A parabolic quantum dot with Dresselhaus coupling in a magnetic field

An electron in the continuum plane has H = ½π² + 4.5r² + 0.75(σ_xπ_x − σ_yπ_y) − 0.1σ_z, with π = p + 1.25(−y, x) for a field B = 2.5, Pauli matrices σ and ħ = m = e = 1. Enclose E, the lowest level with J = L_z − σ_z/2 = 3/2.

Bounds, including intermediate ones, are rounded outwards (lower ones down, upper ones up). Relative gaps and percentages come from the printed numbers.

The Fock–Darwin frequencies are Ω = √(9 + 1.5625) = 3.25 and Ω ± B/2 = 4.5 and 2. With n₊ and n₋ circular quanta, L_z = n₊ − n₋ and the energy is 3.25 + 4.5n₊ + 2n₋ − 0.1σ_z. The coupling raises n₊ while turning ↓ to ↑, with the squared element (0.75·4.5)²(n₊ + 1)/3.25 = (729/208)(n₊ + 1), and raises n₋ while turning ↑ to ↓, with (9/13)(n₋ + 1). The sector is a chain with energies aᵢ and bonds bᵢ from i to i + 1:
i | n₊, n₋, spin | aᵢ | bᵢ²
0 | 1, 0, ↓ | 7.85 | 729/104
1 | 2, 0, ↑ | 12.15 | 9/13
2 | 2, 1, ↓ | 14.35 | 2187/208
3 | 3, 1, ↑ | 18.65 | 18/13
4 | 3, 2, ↓ | 20.85 | 729/52
5 | 4, 2, ↑ | 25.15 | 27/13
6 | 4, 3, ↓ | 27.35 | 3645/208
7 | 5, 3, ↑ | 31.65 | 36/13

Read as a gauge field, the coupling costs 0.5625, and the diamagnetic inequality gives H ≥ 3 − 0.5625 − 0.1 = 2.3375. Completing a square on each mode instead leaves 3.25 + 0.1 − 81/104 for ↓ and 3.25 − 0.1 − 9/26 for ↑, so H ≥ 1337/520.

Cutting the chain gives upper bounds. For lower bounds, Cauchy–Schwarz trades each bond b of the tail for shifts −w and −b²/w of its two sites. If the tail then stays above ε, there are at most as many levels below ε as negative pivots dᵢ = aᵢ − ε − bᵢ²/dᵢ₊₁.

Keep 3 sites, with w alternating between 0.88 and 0.11 from b₂ on. Site 3 becomes 18.65 − 0.11 − (2187/208)/0.88 ≥ 6.5917, and site 4 becomes 20.85 − 0.88 − (18/13)/0.11 ≥ 7.3825. Every two sites these rise by 2.5 and 0.21. At ε = 6.5706:
  d₂ = 7.7794 − 0.88 ≈ 6.8994
  d₁ = 5.5794 − (9/13)/6.8994 ≈ 5.479057
  d₀ = 1.2794 − (729/104)/5.479057 ≈ 0.000053
With no negative pivots, E ≥ 6.5706. The plain cut at ε = 6.5728 has
  d₂ = 7.7772
  d₁ = 5.5772 − (9/13)/7.7772 ≈ 5.488182
  d₀ = 1.2772 − (729/104)/5.488182 ≈ −0.000020
With one negative pivot, E ≤ 6.5728.

Keep 6 sites, with w alternating between 0.11 and 0.71 from b₅ on. Site 6 becomes 27.35 − 0.71 − (27/13)/0.11 ≥ 7.7588811188, and site 7 becomes 31.65 − 0.11 − (3645/208)/0.71 ≥ 6.8582556879. Every two sites these rise by 0.21 and 1.6. At ε = 6.5706485743:
  d₅ = 18.5793514257 − 0.11 ≈ 18.47
  d₄ = 14.2793514257 − (729/52)/18.47 ≈ 13.5203
  d₃ = 12.0793514257 − (18/13)/13.5203 ≈ 11.9769413
  d₂ = 7.7793514257 − (2187/208)/11.9769413 ≈ 6.901462588
  d₁ = 5.5793514257 − (9/13)/6.901462588 ≈ 5.479038240853
  d₀ = 1.2793514257 − (729/104)/5.479038240853 ≈ 0.000000000052
With no negative pivots, E ≥ 6.5706485743. The plain cut at ε = 6.5706485812 has
  d₅ = 18.5793514188
  d₄ = 14.2793514188 − (729/52)/18.57935 ≈ 13.524792
  d₃ = 12.0793514188 − (18/13)/13.524792 ≈ 11.97697532
  d₂ = 7.7793514188 − (2187/208)/11.97697532 ≈ 6.901465075
  d₁ = 5.5793514188 − (9/13)/6.901465075 ≈ 5.4790382701
  d₀ = 1.2793514188 − (729/104)/5.4790382701 ≈ −0.000000000019
With one negative pivot, E ≤ 6.5706485812.

In exact arithmetic, with gaps relative to the oscillator energy 3.25:
sites | first w | lower | upper | relative gap | seconds
1 | 1.3 | 6.5 | 7.9 | 0.43 | 0.03
2 | 0.11 | 6.568 | 6.590 | 0.0068 | 0.03
3 | 0.88 | 6.5706 | 6.5728 | 6.8e-4 | 0.03
4 | 0.11 | 6.570647 | 6.570669 | 6.8e-6 | 0.04
5 | 0.76 | 6.5706485 | 6.5706497 | 3.7e-7 | 0.04
6 | 0.11 | 6.5706485743 | 6.5706485812 | 2.1e-9 | 0.04

The eigenstate's weights on sites 0 to 5 are about 0.8083, 0.1887, 0.0027, 2.0e-4, 1.5e-6 and 6.3e-8 (uncertified). They give ⟨σ_z⟩ ≈ −0.622. Second-order perturbation theory from site 0 gives 7.85 − (729/104)/4.3 ≈ 6.220, which is below the best lower bound by 11% of 3.25.

The lowest level at six values of J:
J | without the coupling | lower | upper
3/2 | 7.85 | 6.57064 | 6.57065
1/2 | 3.35 | 2.63605 | 2.63606
−1/2 | 3.15 | 2.80699 | 2.80700
−3/2 | 5.15 | 4.54625 | 4.54626
−5/2 | 7.15 | 6.32695 | 6.32696
−7/2 | 9.15 | 8.13386 | 8.13387
Of these, J = 1/2 is the lowest. Any other J has n₊ ≥ 2 or n₋ ≥ 4, so its quanta carry at least 8. Completing squares with a share 0.3 of that energy absorbs the coupling, and leaves at least 3.25 + 0.7·8 + min(0.1 − (81/104)/0.3, −0.1 − (9/26)/0.3) ≥ 6.353, so J = 1/2 is the ground state.